Lowest level of an octomino with hard, free and attractive walls

· · A ·
B C D E
F G · H

In the union of these 8 unit squares, a particle has the energy ∫|∇ψ|² + ∮αψ², so that ∂ψ/∂n + αψ = 0 on the boundary. Here α = −1 along the top of BC and the right of EH; α = 0 (free, or Neumann) along the left of BF, the bottom of FG and the left of H; and α = ∞ (hard, ψ = 0) on every other wall. Bound the lowest eigenvalue λ, in the continuum, and decide its sign. How does λ respond to a change of one wall?

Bounds are rounded outwards (lower ones down, upper ones up). Gaps come from the printed numbers.

Along a straight run of squares, the energy per unit probability is at least the lowest level of an interval with the same length and end coefficients.

direction | runs | length | α at the ends | level ≥
along x | A | 1 | ∞, ∞ | 9.869
along x | BCDE | 4 | −1, 0 | −1.002
along x | FG | 2 | 0, ∞ | 0.616
along x | H | 1 | −1, 0 | −1.440
along y | AD, EH | 2 | ∞, ∞ | 2.467
along y | BF, CG | 2 | −1, 0 | −1.067

No square's two runs are cheaper than B's, so slicing gives λ ≥ −2.069.

From above, try a piecewise bilinear ψ with these corner values:

 ·  ·  0  0  ·
18 13  0  0  0
 7  5  0  0  0
 4  3  0  0  0

Summed over A to H, ∫|∇ψ|² = (0 + 624 + 646 + 0 + 0 + 52 + 106 + 0)/6 = 238 and ∫ψ² = (0 + 4470 + 1036 + 0 + 0 + 838 + 196 + 0)/36 = 545/3. The integral of ψ² is 896/3 where α = −1. So λ ≤ −182/545 ≤ −0.3339.

Hersch's method gives each shared edge its own number p, and adds p∫ψ² over that edge to the energy on one side and −p∫ψ² on the other, which changes nothing in total. Each square then separates into intervals with these Robin coefficients at their ends (α at walls), and λ is at least the lowest square's level. The table gives each interval's two coefficients and its ground state, with rounded constants and coordinates measured within the square, and adds up the exact levels, each rounded down.

square | x ends: ground state | y ends: ground state | level ≥
A | (∞, ∞): sin(πx) | (−3.24, ∞): sinh(3.23(1−y)) | 9.869 − 10.433 = −0.564
B | (0, 0.54): cos(0.675x) | (0.83, −1): cosh(1.03y + 1.1) | 0.455 − 1.057 = −0.602
C | (−0.54, 2.6): sin(0.620(1−x) + 0.23) | (1.08, −1): sinh(0.988y + 1.6) | 0.384 − 0.976 = −0.592
D | (−2.6, 1.89): cosh(2.60(1−x) + 0.92) | (∞, 3.24): sin(2.49y) | −6.784 + 6.184 = −0.600
E | (−1.89, −1): cosh(2.07(1−x) − 0.53) | (0.7, ∞): sin(1.92(1−y)) | −4.288 + 3.687 = −0.601
F | (0, 0.64): cos(0.724x) | (0, −0.83): cosh(1.06y) | 0.524 − 1.119 = −0.595
G | (−0.64, ∞): sin(1.00(1−x)) | (0, −1.08): cosh(1.27y) | 1.005 − 1.604 = −0.599
H | (0, −1): cosh(1.20x) | (∞, −0.7): sin(0.921y) | −1.440 + 0.847 = −0.593

Hence λ ≥ −0.602, set by B. Subdividing tightens this. Each row below uses the optimal p on its grid for the lower bound, and Rayleigh–Ritz with piecewise biquadratic functions for the upper one. The best trial state's kinetic energy is 1.36. Graded parts grow as 1:3:5:… from both ends.

parts per side | numbers p | functions | lower | upper | gap/kinetic energy | time
1 | 8 | 32 | −0.598 | −0.513 | 6.3% | 9 ms
2 equal | 48 | 130 | −0.592 | −0.526 | 4.9% | 20 ms
4 graded | 224 | 518 | −0.569 | −0.539 | 2.2% | 40 ms
8 graded | 960 | 2062 | −0.558 | −0.544 | 1.0% | 0.1 s
16 graded | 3968 | 8222 | −0.5520 | −0.5468 | 0.38% | 0.5 s

The attraction pulls λ below zero, which the bilinear trial state is the first to prove.

With a single wall changed, the same two methods give these enclosures of λ, for seven of the twelve walls.

wall | α | lower | upper
top of BC | −1 → 0 | 0.5519 | 0.5553
right of EH | −1 → 0 | −0.5536 | −0.5462
left of BF | 0 → ∞ | 0.953 | 0.986
bottom of FG | 0 → ∞ | −0.4173 | −0.4088
left of H | 0 → ∞ | −0.5536 | −0.5462
top of E | ∞ → 0 | −0.5542 | −0.5466
right of G | ∞ → 0 | −0.631 | −0.617